Weighted clusters for the mixed-spin (1/2, 1) Heisenberg model on a partly diamond-decorated Union Jack lattice, J = (1, 1, 0.3)

Spins 1/2 (A sites) and 1 (B and C sites) sit on the infinite Union Jack lattice with each bond of one kind replaced by a bonded pair of sites, each joined to both its ends. Its 2D cell has six sites (A, B, C1 to C4), and C1(0,−1) is C1 shifted by (0,−1) cells. Each cell's 14 bonds form three symmetry classes:
class 1, J₁ = 1: A–C1, A–C1(0,−1), A–C2, A–C2(1,0), A–C3, A–C3(1,0), A–C4, A–C4(0,−1) (making a connected net)
class 2, J₂ = 1: C1–C4, C2–C3 (making dimers)
class 3, J₃ = 0.3: A–B, A–B(1,0), A–B(0,1), A–B(1,1) (original bonds, making a connected net)
H = Σ J Sᵢ·Sⱼ counts each bond once, with ħ = 1. Bound the ground-state energy per site, e.

Bounds are rounded outwards (lower ones down, upper ones up). Gaps and percentages come from the printed numbers.

Let c₁, c₂, c₃ be the means of ⟨S·S⟩ over each class. Then e = (4/3)c₁ + (1/3)c₂ + 0.2 c₃. Adding angular momenta shows 8c₁ ≥ −9/2 on an eight-arm star, 8c₁ + 4c₃ ≥ −13/2 on a twelve-arm star and 2c₁ + c₂ ≥ −2 on a triangle (A, C1, C4). Multiplying by 1/30, 0.05 and 1/3 and summing gives e ≥ −1.1417.

Any state bounds e from above. These repeat a unit along the given cell vectors, perhaps with commuting or disjoint gates on top, so that interval arithmetic can evaluate them on the infinite lattice.
optimized unit | repeated by | e ≤
six unentangled spins | (1,0) (0,1) | −0.6 + 10⁻⁶
six spins with 14 commuting gates exp(−iθSᶻSᶻ), one a bond, in local axes | (1,0) (0,1) | −0.7708
one 10-site and two 1-site clusters | (1,0) (0,2) | −0.8064
two 10-site and four 1-site clusters joined by four 3-site gates | (2,0) (0,2) | −0.8199

For Anderson's cluster bound, spread one cell's total couplings, 8 for c₁, 2 for c₂ and 1.2 for c₃, over the matching terms in a cluster, to make an operator W. Averaged over its symmetry copies, ⟨W⟩ = 6e in the ground state, so e ≥ λ/6 for its lowest eigenvalue λ. The weights can be tuned, and other terms added with weights that cancel over equivalent places, since neither changes that average. These are six of 42 clusters tried with tuned weights, each the best trade-off of bound and simplicity in its size range, except V, picked as a weaker contrast:
I, a square with one of its 20 neighbours: A, B, A(−1,0), C2, C3
II, a class-3 bond with four of its 14 neighbours: A, B, C2, C3, C1(0,−1), C4(0,−1)
III, a triangle with five of its eleven neighbours: A, C1, C4, A(0,1), B(0,1), B(1,1), C1(0,−1), C4(0,−1)
IV, a class-3 bond with seven of its 14 neighbours: A, B, B(1,1), A(−1,0), A(0,−1), C2, C3, C1(0,−1), C4(0,−1)
V, a class-2 bond with its two neighbours and six further sites: C1, C4, A, A(0,1), B, B(1,0), B(0,2), B(1,2), A(0,−1), A(0,2)
VI, a triangle with seven of its eleven neighbours and one further site: A, C1, C4, A(0,1), C1(0,−1), C4(0,−1), A(0,−1), B(0,1), B(1,1), B, B(1,0)

The table has certified lower bounds on e, with the number of free weights in brackets. The gap is from a row's best bound to the best trial state's energy, relative to that energy's magnitude, 0.8199.
cluster | sites | bonds by class | equal weights | tuned weights | added pair terms | added four-site terms | gap | seconds
I | 5 | 4+1+2 | −1.0417 | none free | none free | none free | 27% | <0.1
II | 6 | 4+2+1 | −0.9189 | none free | none free | none free | 12% | <0.1
III | 8 | 6+2+4 | −0.9874 | −0.9064 (4) | −0.9064 (5) | −0.9064 (13) | 11% | 0.5
IV | 9 | 8+2+4 | −0.9608 | −0.9055 (3) | none free | −0.9054 (6) | 10% | 0.8
V | 10 | 4+1+8 | −1.0813 | −1.0266 (1) | −0.9915 (2) | none free | 21% | 1
VI | 11 | 8+2+8 | −0.9521 | −0.8992 (2) | −0.8988 (4) | not run | 9.6% | 8
On VI, tuned weights close 40% of the gap from −0.9521 and added pair terms 0.30%. The 9 sites of IV beat the 10 of V by 0.0861.

Number the sites of VI from 1 to 11. Each row's terms share its weight evenly.
for | terms | equal weight | mean in a ground state of that W | tuned weight
c₁ | 1–2, 1–3, 1–5, 1–6 | 4 | −0.345 | 7.5
c₁ | 2–4, 3–4, 5–7, 6–7 | 4 | −0.471 | 0.5
c₂ | 2–3, 5–6 | 2 | −1.000 | 2
c₃ | 1–8, 1–9, 1–10, 1–11 | 0.6 | −0.384 | 1.3
c₃ | 4–8, 4–9, 7–10, 7–11 | 0.6 | −0.365 | −0.1
Equal weights let c₁ be −0.471 on 2–4 but −0.345 on the equivalent 1–2. Tuning gives these two terms the weights 0.13 and 1.9, and both means become −0.363 in a mixture of the tuned W's lowest states. For total Sᶻ = 5/2, 7/2, 9/2, 11/2, 13/2, W's lowest levels are −5.3952, −5.3952, −5.3952, −5.3210, −5.2173, and no other sector goes below the least of them. With these rounded weights, interval Cholesky factorization proves W ≥ −5.3952, so e ≥ −0.8992.

That optimum still tells apart operators that the lattice makes equivalent. Added terms equalize the set below, the best of up to four tried, using one of the two further free weights.
added terms | mean beforehand | weight
S·S on 8–9, 10–11 | 1.000 | 0.109
S·S on 8–10, 9–11 | 0.977 | −0.109
The five earlier weights are now 7.548, 0.452, 2, 1.373, −0.173. With this rounding, W ≥ −5.3923, so e ≥ −0.8988, a gain of 0.0004.

So −0.8988 ≤ e ≤ −0.8199, which is 0.2199 to 0.2988 below the unentangled state's −0.6.
uncertified mean | optimum of cluster VI | best trial state | difference × coefficient in e
c₁ | −0.3632 | −0.2984 | 0.0864
c₂ | −1.0000 | −1.0000 | 0.0000
c₃ | −0.4053 | −0.4438 | −0.0077
The last column adds up to 0.0787, which differs from cluster VI's gap of 0.0789 owing to rounding.

Retuning cluster IV, without added terms, at other values of J₃ gives these bounds, beside its uncertified means:
J₃ | e ≥ | c₁ | c₂ | c₃
−0.3 | −0.9104 | −0.37 | −1.00 | 0.44
−0.1 | −0.8556 | −0.37 | −1.00 | 0.38
0.1 | −0.8517 | −0.37 | −1.00 | −0.34
0.5 | −0.9717 | −0.35 | −1.00 | −0.53
0.7 | −1.0459 | −0.33 | −1.00 | −0.58
1.1 | −1.2167 | 0.00 | −2.00 | −0.75
Used as a trial state at another J₃, the original ground state has energy e + ((2/3)c₃)(J₃ − 0.3), which can't be below that row's bound. Since e ≤ −0.8199, J₃ = 1.1 gives c₃ ≥ (−1.2167 + 0.8199)/(8/15) ≥ −0.744 and J₃ = −0.1 gives c₃ ≤ (−0.8556 + 0.8199)/(−4/15) ≤ 0.134.